A pseudospin-7/2 Bose gas with collision energies 1, 0, 3, 3: bounds for all particle numbers

N bosons share the 8 states of a pseudospin f = 7/2, such as the lowest Landau level of a sphere with 7 vortices. With n_F the number of pairs of total spin F = 1, 3, 5, 7,
H = n₁ + 3 n₅ + 3 n₇.
Bound the ground-state energy E_N for every N, and the energy per pair e = lim 2E_N/N².

Bounds are rounded outwards (lower ones down, upper ones up). Gaps and percentages come from the printed numbers.

The energy per pair is linear in the fractions x_F of pairs with each F, and any condensate bounds it from above. In one Zeeman state the x_F are squared Clebsch–Gordan coefficients, and the energies are about 3 for |7/2⟩, 3 for |5/2⟩, 2.091 for |3/2⟩ and 2.074 for |1/2⟩. The lowest has x = (4/21, 2/11, 20/91, 175/429). Among all superpositions of two Zeeman states, the following have the two lowest interior minima. The state √p |7/2⟩ + √(1 − p) |−7/2⟩ has 3 p² + 3 (1 − p)² + (95/66) p(1 − p), which is 491/264 ≤ 1.860 at p = 1/2. The state √p |7/2⟩ + √(1 − p) |−5/2⟩ has 3 p² + 3 (1 − p)² + (50/33) p(1 − p), which is 62/33 ≤ 1.879 at p = 1/2. A search over all 8 amplitudes finds nothing below the best of these, so e ≤ 1.860, with x ≈ (0.292, 0.186, 0.022, 0.500).

For k = 1, …, 7, the rank-k multipole's square, N + 2 Σ R_k(F) n_F with the 6j symbol R_k(F) = 8{7/2 7/2 F; 7/2 7/2 k}, isn't negative. So G_k = Σ R_k(F) x_F ≥ −1/(N − 1), which tends to 0. Minimizing over the x_F under such conditions bounds e from below. Start from e ≥ 0 at x₃ = 1, and each time impose the violated one that gains most. Bounds come from the unrounded minima.
1. G₁ = (−59 x₁ − 39 x₃ − 3 x₅ + 49 x₇)/63 is −13/21 there. Imposing G₁ ≥ 0 gives e ≥ 1.329, at x₃ = 49/88 and x₇ = 39/88. In its place, G₄ (which was −0.44) would give 0.544 and G₅ (which was −0.013) would give 0.103.
2. G₄ = (253 x₁ − 303 x₃ + 309 x₅ + 49 x₇)/693 is −7/33 there. Imposing G₄ ≥ 0 gives e ≥ 1.718, at x₁ ≈ 0.231, x₃ ≈ 0.273 and x₇ ≈ 0.496.
3. G₅ = (−143 x₁ − 39 x₃ + 1089 x₅ + 49 x₇)/3003 is −0.0065 there. Imposing G₅ ≥ 0 gives e ≥ 1.727, at x₁ = 7/32, x₃ = 49/176, x₅ = 7/416 and x₇ = 139/286.
All 7 now hold. As Σ x_F = 1,
x₁ + 3 x₅ + 3 x₇ = 19/11 + (885/616) G₁ + (15/8) G₄ + (39/28) G₅,
so for every N, (19/11) N(N − 1) − (207/44) N ≤ 2E_N ≤ (491/264) N(N − 1).

Unrounded, the best condensate has G₁ = 0, G₂ ≈ 0.47, G₃ = 0, G₄ ≈ 0.071, G₅ = 0, G₆ ≈ 0.0023, G₇ ≈ 0.27. With its energy rounded up to 1.860, the excess of 0.133 over 1.727 comes from the certificate's terms (multiplier times value in the unrounded state), led by (15/8)·0.0707 for G₄ (100%).

Any q of the bosons have at least the q-particle ground energy, so that energy per pair also bounds e. It can be taken for the plain H, or after subtracting the best multiples of the G_k.
q | levels | e ≥, plain | e ≥, with G_k | gap | time
2 | 4 | 0.000 | 1.727 | 34% | 1 ms
3 | 10 | 0.833 | 1.727 | 34% | 70 ms
4 | 24 | 1.115 | 1.727 | 34% | 0.1 s
6 | 94 | 1.405 | 1.736 | 32% | 0.3 s
8 | 289 | 1.538 | 1.742 | 30% | 0.5 s
Gaps are shares of 9/4 − 1.860, the gain over the mean pair energy. So 1.742 ≤ e ≤ 1.860, with the lower bound from the row q = 8, whose own certificate isn't printed. With the energy capped at that upper bound, the linear program proves that the optimal condensate has 0.036 ≤ x₁ and a spin per boson, √(15.75 G₁), of at most 1.21.

At finite N, the bounds on E_N are:
N | ≥ (same certificate) | ≥ (linear program at this N) | ≤ (diagonalization) | ≤ (condensate)
6 | 11.7 | 15.8 | 21.1 | 27.9
8 | 29.5 | 34.8 | 43.1 | 52.1
9 | 41.0 | 46.9 | 56.7 | 67.0
12 | 85.7 | 93.5 | 109.0 | 122.8
16 | 169.6 | 179.6 | 205.8 | 223.2